An SU(N) antiferromagnet on a graph of eight sites and eight bonds

Each site has one of N colours A, B, …, and Pᵢⱼ swaps two sites. Enclose the lowest eigenvalue E₀ of
  (a) H = 4P₁₂ + 3P₂₃ + 3P₃₄ + 4P₃₅ + P₅₆ + P₅₇ + P₆₈ + P₇₈, with N = 3
  (b) H = 2P₁₂ + 4P₂₃ + 2P₃₄ + P₃₅ + 2P₅₆ + 2P₅₇ + 4P₆₈ + 4P₇₈, with N = 3
  (c) H = P₁₂ + 4P₂₃ + 4P₃₄ + P₃₅ + P₅₆ + P₅₇ + P₆₈ + P₇₈, with N = 3
  (d) H = P₁₂ + P₂₃ + 4P₃₄ + 4P₃₅ + P₅₆ + P₅₇ + 4P₆₈ + 4P₇₈, with N = 3

Bounds are rounded outwards (lower ones down, upper ones up). Percentages come from the rounded numbers as printed.

(a) Each swap is ±1, so E₀ ≥ −18. A group of sites is classified by Young diagrams of at most N rows, written by their row lengths. The sum of the swaps of a new site with the group equals the content of the new box, its column minus its row (Jucys and Murphy). Too few colours forbid the lowest contents. The swaps of two new sites with a group add up to their two contents minus their own swap, which must be 1 if their boxes share a row and −1 if they share a column. Split H into the left sides of
  3(P₂₃ + P₃₄ + P₃₅) ≥ −6: site 3's box has content at least 1 − N = −2
  P₅₆ + P₅₇ + P₆₈ + P₇₈ ≥ −2: adding 5 and 8 to {6, 7} gives at least 1 − 2 − 1 from (1, 1), −1 + 0 − 1 from (2)
  4P₁₂ + P₃₅ ≥ −5
The shared terms add up: 1 + 3 = 4 for P₃₅. So E₀ ≥ −13.

For an upper bound, take the antisymmetric states of colours AC on sites 1 and 2; ABC on sites 3, 4 and 5; ABC on sites 6, 7 and 8. A swap is −1 within a group, and between groups its mean is the chance that the two colours agree. So ⟨H⟩ = 4·(−1) + 3·(1/3) + 3·(−1) + 4·(−1) + 1/3 + 1/3 − 1 − 1 = −34/3 ≤ −11.3333.

Hence −13 ≤ E₀ ≤ −11.3333, a gap of 9.6% of the trial energy's depth below the spectrum's mean (at 6). Numerically (uncertified) E₀ ≈ −12.0970, so the lower bound has 54% of the slack.

(b) Each swap is ±1, so E₀ ≥ −21. Split H into the left sides of
  P₂₃ + P₃₄ + P₃₅ ≥ −2: site 3's box has content at least −2
  2(P₅₆ + P₅₇ + P₆₈ + P₇₈) ≥ −4: adding 5 and 8 to {6, 7} gives at least 1 − 2 − 1 from (1, 1), −1 + 0 − 1 from (2)
  2P₁₂ + 3P₂₃ + P₃₄ + 2P₆₈ + 2P₇₈ ≥ −10
Here 3 + 1 = 4 for P₂₃; 1 + 1 = 2 for P₃₄; 2 + 2 = 4 for P₆₈, P₇₈. So E₀ ≥ −16.

For an upper bound, take the antisymmetric states of colours ABC on sites 1, 2 and 3; A on site 4; A on site 5; ABC on sites 6, 7 and 8. So ⟨H⟩ = 2·(−1) + 4·(−1) + 2·(1/3) + 1/3 + 2·(1/3) + 2·(1/3) + 4·(−1) + 4·(−1) = −35/3 ≤ −11.6666.

Hence −16 ≤ E₀ ≤ −11.6666, a gap of 23% of the trial energy's depth below the spectrum's mean (at 7). Numerically E₀ ≈ −13.4588, so the lower bound has 59% of the slack.

(c) Each swap is ±1, so E₀ ≥ −14. Split H into the left sides of
  P₂₃ + P₃₄ + P₃₅ ≥ −2: site 3's box has content at least −2
  P₅₆ + P₅₇ + P₆₈ + P₇₈ ≥ −2: adding 5 and 8 to {6, 7} gives at least 1 − 2 − 1 from (1, 1), −1 + 0 − 1 from (2)
  P₁₂ + 3P₂₃ + 3P₃₄ ≥ −7
Here 3 + 1 = 4 for P₂₃, P₃₄. So E₀ ≥ −11.

For an upper bound, take the antisymmetric states of colours A on site 1; ABC on sites 2, 3 and 4; AC on sites 5 and 6; AB on sites 7 and 8. So ⟨H⟩ = 1/3 + 4·(−1) + 4·(−1) + 1/3 − 1 + 1/4 + 1/4 − 1 = −53/6 ≤ −8.8333.

Hence −11 ≤ E₀ ≤ −8.8333, a gap of 16% of the trial energy's depth below the spectrum's mean (at 14/3). Numerically E₀ ≈ −9.6500, so the lower bound has 62% of the slack.

(d) Each swap is ±1, so E₀ ≥ −20. Split H into the left sides of
  P₂₃ + P₃₄ + P₃₅ ≥ −2: site 3's box has content at least −2
  P₅₆ + P₅₇ + P₆₈ + P₇₈ ≥ −2: adding 5 and 8 to {6, 7} gives at least 1 − 2 − 1 from (1, 1), −1 + 0 − 1 from (2)
  P₁₂ + 3P₃₄ + 3P₃₅ + 3P₆₈ + 3P₇₈ ≥ −13
Here 3 + 1 = 4 for P₃₄, P₃₅, P₆₈, P₇₈. So E₀ ≥ −17.

For an upper bound, take the antisymmetric states of colours AB on sites 1 and 2; ABC on sites 3, 4 and 5; ABC on sites 6, 7 and 8. So ⟨H⟩ = −1 + 1/3 + 4·(−1) + 4·(−1) + 1/3 + 1/3 + 4·(−1) + 4·(−1) = −16.

Hence −17 ≤ E₀ ≤ −16, a gap of 4.4% of the trial energy's depth below the spectrum's mean (at 20/3). Numerically E₀ ≈ −16.1280, so the lower bound has 87% of the slack.